Ising tree of six spins with a uniform cavity mode

With Pauli matrices X, Y, Z, and no cut-off on the quanta, whose energy is the unit,
H = h + a†a + gV(a + a†), g = 0.3,
h = 0.5(X₁ + X₂ + X₃ + X₄ + X₅ + X₆) + 0.25(Z₁Z₂ + Z₂Z₃ + Z₃Z₄ + Z₃Z₆ + Z₄Z₅),
V = Z₁ + Z₂ + Z₃ + Z₄ + Z₅ + Z₆.
Enclose the lowest energy E.

Bounds are rounded outwards (lower ones down, upper ones up). Gaps come from the printed numbers.

h has the lowest level −3.159. With |A|² = A†A, dropping |a + gV|² leaves h − 0.09V² ≥ −3.737, where
V² = 6 + 2(Z₁Z₂ + Z₁Z₃ + Z₁Z₄ + Z₁Z₅ + Z₁Z₆ + Z₂Z₃ + Z₂Z₄ + Z₂Z₅ + Z₂Z₆ + Z₃Z₄ + Z₃Z₅ + Z₃Z₆ + Z₄Z₅ + Z₄Z₆ + Z₅Z₆).
The bound ignores the commutators
C = [h, V] = −i(Y₁ + Y₂ + Y₃ + Y₄ + Y₅ + Y₆),
D = [V, C] = −2(X₁ + X₂ + X₃ + X₄ + X₅ + X₆),
C†C = 6 + 2(Y₁Y₂ + Y₁Y₃ + Y₁Y₄ + Y₁Y₅ + Y₁Y₆ + Y₂Y₃ + Y₂Y₄ + Y₂Y₅ + Y₂Y₆ + Y₃Y₄ + Y₃Y₅ + Y₃Y₆ + Y₄Y₅ + Y₄Y₆ + Y₅Y₆).

Eigenstates have ⟨[H, Va]⟩ = ⟨(C − V)a − gV²⟩ = 0. Adding cg times this and its adjoint turns the square into |a + g(1 − c)V − gcC|², and leaves h − g²[(1 + c²)V² − c(1 − c)D + c²C†C]. Its lowest level, a lower bound on E for any c, is at least −3.660 at c = 0.1, −3.639 at 0.15, −3.631 at 0.2, −3.635 at 0.25 and −3.653 at 0.3 (near the best of eleven values tried, 20 ms in all). For c = 0.2 the operator is
h − 0.0936V² + 0.0144D − 0.0036C†C = −0.5832 + 0.4712(X₁ + X₂ + X₃ + X₄ + X₅ + X₆) − 0.0072(Y₁Y₂ + Y₁Y₃ + Y₁Y₄ + Y₁Y₅ + Y₁Y₆ + Y₂Y₃ + Y₂Y₄ + Y₂Y₅ + Y₂Y₆ + Y₃Y₄ + Y₃Y₅ + Y₃Y₆ + Y₄Y₅ + Y₄Y₆ + Y₅Y₆) + 0.0628(Z₁Z₂ + Z₂Z₃ + Z₃Z₄ + Z₃Z₆ + Z₄Z₅) − 0.1872(Z₁Z₃ + Z₁Z₄ + Z₁Z₅ + Z₁Z₆ + Z₂Z₄ + Z₂Z₅ + Z₂Z₆ + Z₃Z₅ + Z₄Z₆ + Z₅Z₆).

The adiabatic bound works with the coordinate q = (a + a†)/2 instead. The zero-point energy of an oscillator of frequency κ gives a†a ≥ (1 − κ²)q² − (1 − κ)/2, and what is left can be minimized at each q. The lowest level of h + 0.6qV is concave in q, so it lies above its chords, and its slope is at most 3.6 in size. At q = 0, ±0.4, …, ±2.4 it is at least −3.159, −3.337, −3.851, −4.649, −5.664, −6.829, −8.09. With κ = 0.2 the worst piece is −2.255 − 1.995q + 0.96q² − 0.4, at q ≈ 1.039, so E ≥ −3.692. A finer and wider grid gives −3.668 at κ = 0.2, and a coherent state at q = 1 gives E ≤ −3.218.

Ritz gives −3.323 with 1 quantum, −3.388 with 2, −3.441 with 4 and −3.45794 with 8. From below, E ≥ x if every 64×64 pivot Fₙ = h + n − x − (n + 1)g²VFₙ₊₁⁻¹V is positive, where a completed square shows Fₙ ≥ n/2 for large n. With that and Ritz at 24 quanta, E is in [−3.4582285, −3.4582284] (0.1 s). Relative to the shift from h's level (≈ 0.299) the gaps are 93% (square), 58% (commutator) and 70% (adiabatic).

uncertified means | h | V² | D | C†C
lowest level at c = 0 | −2.73 | 11.15 | 11.10 | 3.02
at c = 0.2 | −2.62 | 12.36 | 10.85 | 2.72
Ritz state, with ⟨a†a⟩ ≈ 0.58 | −2.58 | 10.73 | 10.35 | 6.75

As g varies, with the lower bounds on the left:
g | square | commutator (c) | adiabatic (κ) | E | coherent state
0.075 | −3.183 | −3.175 (0.25) | −3.179 (0.96) | [−3.169, −3.168] | −3.158
0.15 | −3.259 | −3.227 (0.25) | −3.235 (0.85) | [−3.202, −3.201] | −3.158
0.225 | −3.412 | −3.340 (0.25) | −3.360 (0.6) | [−3.273, −3.272] | −3.158
0.3 | −3.737 | −3.631 (0.2) | −3.668 (0.2) | [−3.459, −3.458] | −3.218
0.45 | −6.523 | −6.505 (0.05) | −6.909 (0.05) | [−6.434, −6.433] | −6.415
0.6 | −11.948 | −11.940 (0.02) | −12.403 (0) | [−11.907, −11.906] | −11.897